A dodecomino in the magnetic field B = 2

· · ■ ■
■ ■ ■ ■
■ ■ ■ ■
■ ■ · ·

These unit squares have the origin at the picture's lower left corner. Bound the lowest eigenvalue λ₁ of the continuum (−i∇ − A)², with curl A = B and hard walls.

Bounds, including that on |A|, are rounded outwards (lower ones down, upper ones up). Percentages come from the printed bounds.

The flux is 2×12/2π = 3.82 quanta. Take A = B(0.1x − 0.6y + 1, 0.4x − 0.1y − 0.6).

hull corner | A/B | squared
(4, 1) | (0.8, 0.9) | 1.45
(4, 4) | (−1, 0.6) | 1.36
(2, 4) | (−1.2, −0.2) | 1.48
(0, 3) | (−0.8, −0.9) | 1.45
(0, 0) | (1, −0.6) | 1.36
(2, 0) | (1.2, 0.2) | 1.48

So |A| ≤ 1.22B, and by the triangle inequality no √λₙ moves faster than 1.22 per unit of B. If the bound so carried for level n exceeds Ritz value n − 1, Lehmann–Goerisch restores tight lower bounds below n. Each step thus spends at least one level. At B = 0, where Lehmann–Goerisch starts the chain from Liu's bound on a higher level, 2.2829 ≤ λ₁ ≤ 2.2832. Each row carries one bound to the next field, checks it against the Ritz value below it, and encloses λ₁ there.

at the old B | new B | carried bound | Ritz | λ₁
λ₂₇ ≥ 36.00 | 0.16 | (√36.00 − 0.1952)² ≥ 33.69 | λ₂₆ ≤ 33.27 | 2.286 to 2.287
λ₂₄ ≥ 31.73 | 0.26 | (√31.73 − 0.122)² ≥ 30.37 | λ₂₃ ≤ 29.86 | 2.292 to 2.293
λ₂₂ ≥ 29.36 | 0.28 | (√29.36 − 0.0244)² ≥ 29.09 | λ₂₁ ≤ 28.67 | 2.293 to 2.294
λ₂₁ ≥ 28.56 | 0.4 | (√28.56 − 0.1464)² ≥ 27.01 | λ₂₀ ≤ 26.68 | 2.305 to 2.306
λ₁₉ ≥ 26.06 | 0.5 | (√26.06 − 0.122)² ≥ 24.82 | λ₁₈ ≤ 24.60 | 2.317 to 2.318
λ₁₈ ≥ 24.46 | 0.56 | (√24.46 − 0.0732)² ≥ 23.74 | λ₁₇ ≤ 23.49 | 2.326 to 2.327
λ₁₇ ≥ 23.26 | 0.62 | (√23.26 − 0.0732)² ≥ 22.55 | λ₁₆ ≤ 22.28 | 2.335 to 2.337
λ₁₆ ≥ 22.15 | 0.74 | (√22.15 − 0.1464)² ≥ 20.79 | λ₁₅ ≤ 20.60 | 2.358 to 2.359
λ₁₄ ≥ 20.15 | 0.84 | (√20.15 − 0.122)² ≥ 19.06 | λ₁₃ ≤ 18.77 | 2.380 to 2.381
λ₁₃ ≥ 18.70 | 0.98 | (√18.70 − 0.1708)² ≥ 17.25 | λ₁₂ ≤ 17.16 | 2.414 to 2.416
λ₁₂ ≥ 17.10 | 1.06 | (√17.10 − 0.0976)² ≥ 16.30 | λ₁₁ ≤ 16.12 | 2.436 to 2.438
λ₁₁ ≥ 16.06 | 1.24 | (√16.06 − 0.2196)² ≥ 14.34 | λ₁₀ ≤ 14.13 | 2.492 to 2.494
λ₉ ≥ 13.89 | 1.5 | (√13.89 − 0.3172)² ≥ 11.62 | λ₈ ≤ 11.45 | 2.588 to 2.589
λ₇ ≥ 11.30 | 1.66 | (√11.30 − 0.1952)² ≥ 10.02 | λ₆ ≤ 9.790 | 2.655 to 2.656
λ₆ ≥ 9.751 | 1.82 | (√9.751 − 0.1952)² ≥ 8.570 | λ₅ ≤ 8.513 | 2.728 to 2.729
λ₅ ≥ 8.505 | 2 | (√8.505 − 0.2196)² ≥ 7.272 | λ₄ ≤ 6.626 | 2.81708 to 2.81736

After 16 steps with 1141 quintic functions (5.5 s), 2.81708 ≤ λ₁ ≤ 2.81736, a width of 0.052% of the magnetic shift, which is about 2.81736 − 2.2829 = 0.53446. Also 3.673 ≤ λ₂ ≤ 3.675 and 5.266 ≤ λ₃ ≤ 5.268. The Landau bound λ₁ ≥ B reaches 71% of λ₁, and the diamagnetic bound, which is the field-free 2.2829, reaches 81%. Uncertified, the field-free state has the position covariance C ≈ [0.637, 0.215; 0.215, 0.319], so its shift B² det C/tr C ≈ 0.657 in the best linear gauge is 1.23 times the true one.